Weighted clusters for the spin-1 Heisenberg model on the Pt₃O₄ net

Spins 1 sit on the infinite Pt₃O₄ net (four- and three-coordinated sites). Its 3D cell has 14 sites (A1 to A6, B1 to B8), and B2(0,1,0) is B2 shifted by (0,1,0) cells. Each cell's 24 bonds are equivalent, with J = 1: A1–B1, A1–B2, A1–B3, A1–B4, A2–B2(0,1,0), A2–B3, A2–B6, A2–B8(0,1,0), A3–B1(0,−1,0), A3–B4, A3–B5, A3–B7, A4–B5, A4–B6, A4–B7(0,1,0), A4–B8, A5–B2, A5–B4(0,0,1), A5–B5(1,0,1), A5–B8(1,0,0), A6–B1, A6–B3(0,0,−1), A6–B6(1,0,−1), A6–B7(1,1,0).
H = Σ J Sᵢ·Sⱼ counts each bond once, with ħ = 1. Bound the ground-state energy per site, e.

Bounds are rounded outwards (lower ones down, upper ones up), and a tiny safety margin can shift even round values. Gaps and percentages come from the printed numbers.

Let c be the mean of ⟨S·S⟩ over the bonds. Then e = (12/7)c. Adding angular momenta shows 4c ≥ −5 on a four-arm star (A1, B1, B2, B3, B4). Multiplying by 3/7 gives e ≥ −2.1429.

Any state bounds e from above. These repeat a unit along the given cell vectors, perhaps with commuting or disjoint gates on top, so that interval arithmetic can evaluate them on the infinite lattice.
optimized unit | repeated by | e ≤
14 unentangled spins | (1,0,0) (0,1,0) (0,0,1) | −1.7142
14 spins with 24 commuting gates exp(−iθSᶻSᶻ), one a bond, in local axes | (1,0,0) (0,1,0) (0,0,1) | −1.9758
one 10-site and two 9-site clusters | (1,0,0) (0,1,1) (0,1,−1) | −1.8715
one 10-site and two 9-site clusters joined by seven 3-site and three 2-site gates | (1,0,0) (0,1,1) (0,1,−1) | −1.9718

For Anderson's cluster bound, spread one cell's total coupling, 24 for c, over the matching terms in a cluster, to make an operator W. Averaged over its symmetry copies, ⟨W⟩ = 14e in the ground state, so e ≥ λ/14 for its lowest eigenvalue λ. The weights can be tuned, and other terms added with weights that cancel over equivalent places, since neither changes that average. These are six of 34 clusters tried with tuned weights, each the best trade-off of bound and simplicity in its size range, except V, picked as a weaker contrast:
I, B1 with its three neighbours: B1, A1, A6, A3(0,1,0)
II, A1 with its four neighbours: A1, B1, B2, B3, B4
III, B1 with its three neighbours and three further sites: B1, A1, B2, A6, A3(0,1,0), B3, B4
IV, A1 with three of its four neighbours and four further sites: A1, B1, B3, B4, A2, A5(0,0,−1), A3, A6(0,0,1)
V, an octagon: A1, B2, A2(0,−1,0), B8, A4, B5, A3, B4
VI, an octagon with two of its twelve neighbours: A1, B3, A2, B6, A4, B5, A3, B4, B1, B2

The table has certified lower bounds on e, with the number of free weights in brackets. The gap is from a row's best bound to the best trial state's energy, relative to that energy's magnitude, 1.9758.
cluster | sites | bonds | equal weights | tuned weights | added pair terms | added four-site terms | gap | seconds
I | 4 | 3 | −2.2858 | none free | none free | none free | 16% | <0.1
II | 5 | 4 | −2.1429 | none free | none free | none free | 8.5% | <0.1
III | 7 | 6 | −2.2209 | −2.1429 (3) | −2.1429 (12) | −2.1429 (18) | 8.5% | 0.6
IV | 8 | 7 | −2.2734 | −2.2166 (3) | −2.1967 (14) | −2.1965 (39) | 11% | 2
V | 8 | 8 | −2.4294 | none free | none free | none free | 23% | 0.1
VI | 10 | 10 | −2.2754 | −2.1404 (4) | −2.1043 (26) | not run | 6.5% | 38
On VI, tuned weights close 45% of the gap from −2.2754 and added pair terms 12%. The 7 sites of III beat the 8 of V by 0.2865.

Number the sites of II from 1 to 5. Equal weights put 6 for c on 1–2, 1–3, 1–4, 1–5. For total Sᶻ = 1, 2, 3, 4, 5, W's lowest levels are −30.0000, −30.0000, −30.0000, −6.0000, 24.0000, and no other sector goes below the least of them. Interval Cholesky factorization proves W ≥ −30.0001, so e ≥ −2.1429.

The best lower bound is the table's entry for VI with added pair terms, whose certificate isn't printed. So −2.1043 ≤ e ≤ −1.9758, which is 0.2616 to 0.3901 below the unentangled state's −1.7142. Quantum Monte Carlo on 896 sites at temperature 1/20 gives an uncertified −2.0166 ± 0.0003, 68% of the way from the lower bound to the upper.